Sums of squares for a spin-½ chain with XX, XZ and YY terms

Each site n ∈ ℤ has a spin ½, with Pauli matrices Xₙ, Yₙ, Zₙ, and

H = Σₙ [−XₙXₙ₊₁ + 0.5 XₙZₙ₊₁ + 0.25 YₙYₙ₊₁].

Bound the ground-state energy per site, e, by writing H as a constant plus squares.

Bounds are rounded outwards (lower ones down, upper ones up), but values after ≈ are rounded to the nearest. Gaps come from the printed numbers.

Term by term, e ≥ −1.75. Anticommuting terms do better: (−X₁X₂ + 0.5X₁Z₂ + 0.25Y₂Y₃)² = 1.3125, so e ≥ −√1.3125 ≥ −1.146.

A square A†A has a nonnegative mean, and a Pauli string's lies in [−1, 1]. Write ≃ for equality once summed over translates.
A = 12 + iY₁ − iY₂ + 4X₁Z₂ + 3Y₁Y₂ − 11X₂X₃ + 2X₂Z₃ has A†A = 296 − 8X₁X₂ + 96X₁Z₂ + 70Y₁Y₂ + 24Z₁X₂ − 8Z₁Z₂ − 264X₂X₃ + 48X₂Z₃ − 22Z₂X₃ + 4Z₂Z₃ ≃ 296 − 272X₁X₂ + 144X₁Z₂ + 70Y₁Y₂ + 2Z₁X₂ − 4Z₁Z₂.
The summand of H is then ≃ (1/288) A†A − 37/36 − (1/18) X₁X₂ + (1/144) Y₁Y₂ − (1/144) Z₁X₂ + (1/72) Z₁Z₂, so e ≥ −37/36 − 1/18 − 1/144 − 1/144 − 1/72 = −10/9 ≈ −1.1111.

A better choice:
B = 12 + 3X₁Z₂ + 3Y₁Y₂ − 11X₂X₃ + 2X₂Z₃ has B†B = 287 + 72X₁Z₂ + 72Y₁Y₂ + 18Z₁X₂ − 264X₂X₃ + 48X₂Z₃ ≃ 287 − 264X₁X₂ + 120X₁Z₂ + 72Y₁Y₂ + 18Z₁X₂.
C = 8 − 6X₁X₂ + 8X₁Z₂ + 3Z₁X₂ − 6iX₁Y₂X₃ has C†C = 209 − 96X₁X₂ + 128X₁Z₂ + 48Y₁Y₂ + 48Z₁X₂ − 96X₂X₃ − 72Z₂X₃ ≃ 209 − 192X₁X₂ + 128X₁Z₂ + 48Y₁Y₂ − 24Z₁X₂.
The summand of H is then ≃ 0.00231 B†B + 0.00174 C†C − 1.02663 − 0.05608 X₁X₂ + 0.00008 X₁Z₂ + 0.00016 Y₁Y₂ + 0.00018 Z₁X₂, so e ≥ −1.02663 − 0.05608 − 0.00008 − 0.00016 − 0.00018 = −1.08313.

Matrix-product states of bond dimension χ give e ≤ −1.06768 (χ = 2) and −1.06770 (χ = 4 to 32). From its unrounded means, the best has ⟨B†B⟩ = 3.37 and ⟨C†C⟩ = 2.4. With their weights these contribute 0.0078 + 0.0042 = 0.0120 to its excess of about 0.0154 over −1.08313, and the leftover strings the rest. The best product state found has −1.05902, which puts the correlation energy at about 0.00868. Gaps to −1.06770 below are fractions of that.

A semidefinite program finds the best squares built from all strings, of limited length, in a window of sites, with leftover terms of H bounded by their size:

most factors | most sites spanned | window | strings | e ≥ | gap | time
1 | 1 | 4 | 13 | −1.369 | 35× | 0.02 s
1 | 1 | 12 | 37 | −1.369 | 35× | 0.03 s
2 | 2 | 4 | 40 | −1.0764 | 100% | 0.03 s
2 | 2 | 10 | 112 | −1.0716 | 45% | 0.2 s
2 | 3 | 6 | 100 | −1.0710 | 38% | 0.1 s
3 | 3 | 4 | 112 | −1.0764 | 100% | 0.08 s
3 | 3 | 6 | 208 | −1.06850 | 9.2% | 0.7 s
2 | 3 | 10 | 184 | −1.0703 | 30% | 1 s
3 | 3 | 8 | 304 | −1.06783 | 1.5% | 5 s
3 | 4 | 6 | 397 | −1.06850 | 9.2% | 3 s

So −1.06783 ≤ e ≤ −1.06770. The lower bound comes from the row (3, 3, 8), by a separate certificate that is not printed.

uncertified mean | best row's optimum | trial state
XₙXₙ₊₁ | 0.944 | 0.944
XₙZₙ₊₁ | −0.201 | −0.202
YₙYₙ₊₁ | −0.094 | −0.091
ZₙXₙ₊₁ | −0.201 | −0.202